Testing second-order perturbation theory for a three-term power-law potential in five dimensions

(a) A particle in five dimensions has H = −∇² + V with V = r²/3 + r/10 − 20/r (ħ²/2m = 1). E₀ is its lowest energy with angular momentum ℓ = 3. Let C be the energy through second order in P = r²/3 + r/10. First order is too high and the second-order term is negative, which suggests E₀ ≥ C. Prove or refute this.
(b) As in (a), with V = r²/3 + 2r/3 − 20/r and P = r²/3 + 2r/3.
(c) As in (a), with V = r²/3 + 2r − 20/r and P = r²/3 + 2r.

Bounds are rounded outwards (lower ones down, upper ones up), and in the proof C is rounded towards E₀. Gaps and percentages come from the rounded numbers as printed.

(a) Writing ψ = r³Yf(r), with Y a spherical harmonic, makes f a radial function in 11 dimensions, with ∇²f = f″ + 10f′/r and weight r¹⁰.

Without P the state is φ = e^(−2r), at energy −4. Averaging over the normalized φ², ⟨rⁿ⁺¹⟩/⟨rⁿ⟩ = (n + 11)/4, so ⟨r⟩ = 11/4, ⟨r²⟩ = 33/4, ⟨r³⟩ = 429/16, ⟨r⁴⟩ = 3003/32 and ⟨r⁵⟩ = 45045/128. Then the first order is ⟨r²/3 + r/10⟩ = 11/4 + 11/40 = 121/40. The correction gφ solves −∇²g + 4g′ = −r²/3 − r/10 + 121/40, and matching powers gives g = −r³/36 − 11r²/80. The second order is
  ⟨g(P − 121/40)⟩ = ⟨−r⁵/108 − 7r⁴/144 + 253r³/3600 + 1331r²/3200⟩ = −5005/1536 − 7007/1536 + 36179/19200 + 43923/12800 = −96173/38400
so C = −4 + 121/40 − 96173/38400 < −3.47.

For real W(r), integrating ‖f′ + Wf‖² by parts gives H = A†A + U, with A = d/dr + W and U = V + div W − W², where div W = W′ + 10W/r (it is enough to treat f that vanish near r = 0). As A†A ≥ 0, E₀ ≥ inf U, and a number lies under U if the difference can be written with no negative term. With W = a, U = r²/3 + r/10 − a² + (10a − 20)/r, and inf U is largest near a = 2.54. For W = 5/2,
  div W = 25/r and W² = 25/4
  U = r²/3 + r/10 − 25/4 + 5/r
  r(U + 9/4) = r³/3 + r²/10 − 4r + 5 = (r − 2)²(r/3 + 5/6) + (3/5)(r − 5/3)² ≥ 0
so E₀ ≥ −9/4 = −2.25. That exceeds C, so the claim is true here.

Upper bound. The mean energy of any trial state is at least E₀. Take f = φ = r^(4/3) e^(−10r/3), so that f′/φ = 4/(3r) − 10/3. Averaging over the normalized φ², ⟨rⁿ⁺¹⟩/⟨rⁿ⟩ = (3n + 41)/20, so ⟨1/r²⟩ = 40/133, ⟨1/r⟩ = 10/19, ⟨r⟩ = 41/20 and ⟨r²⟩ = 451/100. Then
  kinetic = ⟨100/9 − 80/(9r) + 16/(9r²)⟩ = 100/9 − 800/171 + 640/1197 = 2780/399
  potential = ⟨r²/3 + r/10 − 20/r⟩ = 451/300 + 41/200 − 200/19 = −4021/456
and E₀ ≤ 2780/399 − 4021/456 = −1969/1064 < −1.85.

So −2.25 ≤ E₀ ≤ −1.85, a gap of 5.8% of the kinetic energy (6.84). Numerically (uncertified) E₀ ≈ −1.860. On the same scale the lower bound misses it by 5.7%, and the upper by 0.15%. C ≈ −3.480 lies below the numerical E₀ by 24% of that scale.

(b) Without P the state is φ = e^(−2r), at energy −4. Averaging over the normalized φ², ⟨rⁿ⁺¹⟩/⟨rⁿ⟩ = (n + 11)/4, so ⟨r⟩ = 11/4, ⟨r²⟩ = 33/4, ⟨r³⟩ = 429/16, ⟨r⁴⟩ = 3003/32 and ⟨r⁵⟩ = 45045/128. Then the first order is ⟨r²/3 + 2r/3⟩ = 11/4 + 11/6 = 55/12. The correction gφ solves −∇²g + 4g′ = −r²/3 − 2r/3 + 55/12, and matching powers gives g = −r³/36 − 5r²/24. The second order is
  ⟨g(P − 55/12)⟩ = ⟨−r⁵/108 − 19r⁴/216 − 5r³/432 + 275r²/288⟩ = −5005/1536 − 19019/2304 − 715/2304 + 3025/384 = −6061/1536
so C = −4 + 55/12 − 6061/1536 = −5165/1536 < −3.362.

With W = a, U = r²/3 + 2r/3 − a² + (10a − 20)/r, and inf U is largest near a = 2.67. For W = 5/2,
  div W = 25/r and W² = 25/4
  U = r²/3 + 2r/3 − 25/4 + 5/r
  r(U + 5/4) = r³/3 + 2r²/3 − 5r + 5 = (r − 5/3)²(r/3 + 16/9) + 5/81 ≥ 0
so E₀ ≥ −5/4 = −1.25. That exceeds C, so the claim is true here.

Upper bound. Take f = φ = r^(3/2) e^(−7r/2), so that f′/φ = 3/(2r) − 7/2. Averaging over the normalized φ², ⟨rⁿ⁺¹⟩/⟨rⁿ⟩ = (n + 14)/7, so ⟨1/r²⟩ = 49/156, ⟨1/r⟩ = 7/13, ⟨r⟩ = 2 and ⟨r²⟩ = 30/7. Then
  kinetic = ⟨49/4 − 21/(2r) + 9/(4r²)⟩ = 49/4 − 147/26 + 147/208 = 1519/208
  potential = ⟨r²/3 + 2r/3 − 20/r⟩ = 10/7 + 4/3 − 140/13 = −2186/273
and E₀ ≤ 1519/208 − 2186/273 = −3077/4368 < −0.704.

So −1.250 ≤ E₀ ≤ −0.704, a gap of 7.3% of the kinetic energy (7.51). Numerically (uncertified) E₀ ≈ −0.7163. On the same scale the lower bound misses it by 7.1%, and the upper by 0.16%. C ≈ −3.3626 lies below the numerical E₀ by 35% of that scale.

(c) Without P the state is φ = e^(−2r), at energy −4. Averaging over the normalized φ², ⟨rⁿ⁺¹⟩/⟨rⁿ⟩ = (n + 11)/4, so ⟨r⟩ = 11/4, ⟨r²⟩ = 33/4, ⟨r³⟩ = 429/16, ⟨r⁴⟩ = 3003/32 and ⟨r⁵⟩ = 45045/128. Then the first order is ⟨r²/3 + 2r⟩ = 11/4 + 11/2 = 33/4. The correction gφ solves −∇²g + 4g′ = −r²/3 − 2r + 33/4, and matching powers gives g = −r³/36 − 3r²/8. The second order is
  ⟨g(P − 33/4)⟩ = ⟨−r⁵/108 − 13r⁴/72 − 25r³/48 + 99r²/32⟩ = −5005/1536 − 13013/768 − 3575/256 + 3267/128 = −13277/1536
so C = −4 + 33/4 − 13277/1536 = −6749/1536 < −4.393.

With W = a, U = r²/3 + 2r − a² + (10a − 20)/r, and inf U is largest near a = 2.92. For W = 3,
  div W = 30/r and W² = 9
  U = r²/3 + 2r − 9 + 10/r
  r(U − 6/5) = r³/3 + 2r² − 51r/5 + 10 = (1/3)r(r − 3/2)² + 3(r − 73/40)² + 13/1600 ≥ 0
so E₀ ≥ 6/5 = 1.2. That exceeds C, so the claim is true here.

Upper bound. Take f = φ = r^(5/3) e^(−4r), so that f′/φ = 5/(3r) − 4. Averaging over the normalized φ², ⟨rⁿ⁺¹⟩/⟨rⁿ⟩ = (3n + 43)/24, so ⟨1/r²⟩ = 72/185, ⟨1/r⟩ = 3/5, ⟨r⟩ = 43/24 and ⟨r²⟩ = 989/288. Then
  kinetic = ⟨16 − 40/(3r) + 25/(9r²)⟩ = 16 − 8 + 40/37 = 336/37
  potential = ⟨r²/3 + 2r − 20/r⟩ = 989/864 + 43/12 − 12 = −6283/864
and E₀ ≤ 336/37 − 6283/864 = 57833/31968 < 1.810.

So 1.200 ≤ E₀ ≤ 1.810, a gap of 6.8% of the kinetic energy (8.92). Numerically (uncertified) E₀ ≈ 1.7964. On the same scale the lower bound misses it by 6.7%, and the upper by 0.15%. C ≈ −4.3939 lies below the numerical E₀ by 69% of that scale.